Squares of differential operators for a position-dependent mass

(a) On the line, with p = −i d/dx, let H = (1/2)px²p + p² + 3x⁴ − (1/2)x². Enclose E₀, the infimum of ⟨H⟩.
(b) As in (a), with H = 2px²p + p² + 3x⁴ − (1/2)x².
(c) As in (a), with H = 4px²p + p² + 3x⁴ − (1/2)x².

Bounds are rounded outwards (lower ones down, upper ones up). Gaps and percentages come from the rounded numbers as printed.

(a) H is real, so take ψ real. Products are reduced by parts: ∫fψψ′ = −½∫f′ψ².

The squares
  3‖x²ψ − (1/3)ψ‖² = ⟨3x⁴ − 2x² + 1/3⟩
  (1/2)‖xψ′‖² = ⟨(1/2)px²p⟩
  ‖ψ′ + (6/5)xψ‖² = ⟨p² + (36/25)x² − 6/5⟩
  (3/50)‖xψ‖² = ⟨(3/50)x²⟩
add up to ⟨H − 13/15⟩, so E₀ ≥ 13/15 > 0.8666.

Mixing xψ′ into the squares does better:
  3‖x²ψ + (7/18)xψ′ − (5/72)ψ‖² = ⟨(49/108)px²p + 3x⁴ − (47/12)x² + 55/576⟩
  (5/108)‖xψ′ + (2/5)ψ‖² = ⟨(5/108)px²p − 1/90⟩
  ‖ψ′ + (11/6)xψ‖² = ⟨p² + (121/36)x² − 11/6⟩
  (1/18)‖xψ‖² = ⟨(1/18)x²⟩
These add up to ⟨H − 1679/960⟩, so E₀ ≥ 1679/960 > 1.7489.

The state e^(−x²) has ⟨px²p⟩ = 3/4, ⟨p²⟩ = 1, ⟨x⁴⟩ = 3/16 and ⟨x²⟩ = 1/4, so E₀ ≤ 3/8 + 1 + 9/16 − 1/8 = 29/16 = 1.8125.

So 1.7489 ≤ E₀ ≤ 1.8125, a gap of 4.0% of the height above the least value of H's Weyl symbol (1.58). Numerically (uncertified) E₀ ≈ 1.80917. On the same scale the lower bounds 0.8666 and 1.7489 miss it by 60% and 3.8%, and the upper by 0.21%.

(b) The squares
  3‖x²ψ − (1/3)ψ‖² = ⟨3x⁴ − 2x² + 1/3⟩
  2‖xψ′‖² = ⟨2px²p⟩
  ‖ψ′ + (6/5)xψ‖² = ⟨p² + (36/25)x² − 6/5⟩
  (3/50)‖xψ‖² = ⟨(3/50)x²⟩
add up to ⟨H − 13/15⟩, so E₀ ≥ 13/15 > 0.866.

Mixing xψ′ into the squares does better:
  3‖x²ψ + (29/36)xψ′ + (7/36)ψ‖² = ⟨(841/432)px²p + 3x⁴ − (73/12)x² − 77/216⟩
  (23/432)‖xψ′ + (13/23)ψ‖² = ⟨(23/432)px²p − 65/4968⟩
  ‖ψ′ + (7/3)xψ‖² = ⟨p² + (49/9)x² − 7/3⟩
  (5/36)‖xψ‖² = ⟨(5/36)x²⟩
These add up to ⟨H − 373/138⟩, so E₀ ≥ 373/138 > 2.702.

The state e^(−x²) has ⟨px²p⟩ = 3/4, ⟨p²⟩ = 1, ⟨x⁴⟩ = 3/16 and ⟨x²⟩ = 1/4, so E₀ ≤ 3/2 + 1 + 9/16 − 1/8 = 47/16 < 2.938.

So 2.702 ≤ E₀ ≤ 2.938, a gap of 12% of the height above the least value of H's Weyl symbol (1.90). Numerically (uncertified) E₀ ≈ 2.8801. On the same scale the lower bounds 0.866 and 2.702 miss it by 106% and 9.4%, and the upper by 3.0%.

(c) The squares
  3‖x²ψ − (1/3)ψ‖² = ⟨3x⁴ − 2x² + 1/3⟩
  4‖xψ′‖² = ⟨4px²p⟩
  ‖ψ′ + (6/5)xψ‖² = ⟨p² + (36/25)x² − 6/5⟩
  (3/50)‖xψ‖² = ⟨(3/50)x²⟩
add up to ⟨H − 13/15⟩, so E₀ ≥ 13/15 > 0.86.

Mixing xψ′ into the squares does better:
  3‖x²ψ + (17/15)xψ′ + (2/5)ψ‖² = ⟨(289/75)px²p + 3x⁴ − (39/5)x² − 22/25⟩
  (11/75)‖xψ′ + (3/11)ψ‖² = ⟨(11/75)px²p − 8/275⟩
  ‖ψ′ + (27/10)xψ‖² = ⟨p² + (729/100)x² − 27/10⟩
  (1/100)‖xψ‖² = ⟨(1/100)x²⟩
These add up to ⟨H − 397/110⟩, so E₀ ≥ 397/110 > 3.60.

The state e^(−x²) has ⟨px²p⟩ = 3/4, ⟨p²⟩ = 1, ⟨x⁴⟩ = 3/16 and ⟨x²⟩ = 1/4, so E₀ ≤ 3 + 1 + 9/16 − 1/8 = 71/16 < 4.44.

So 3.60 ≤ E₀ ≤ 4.44, a gap of 39% of the height above the least value of H's Weyl symbol (2.17). Numerically (uncertified) E₀ ≈ 4.151. On the same scale the lower bounds 0.86 and 3.60 miss it by 152% and 25%, and the upper by 13%.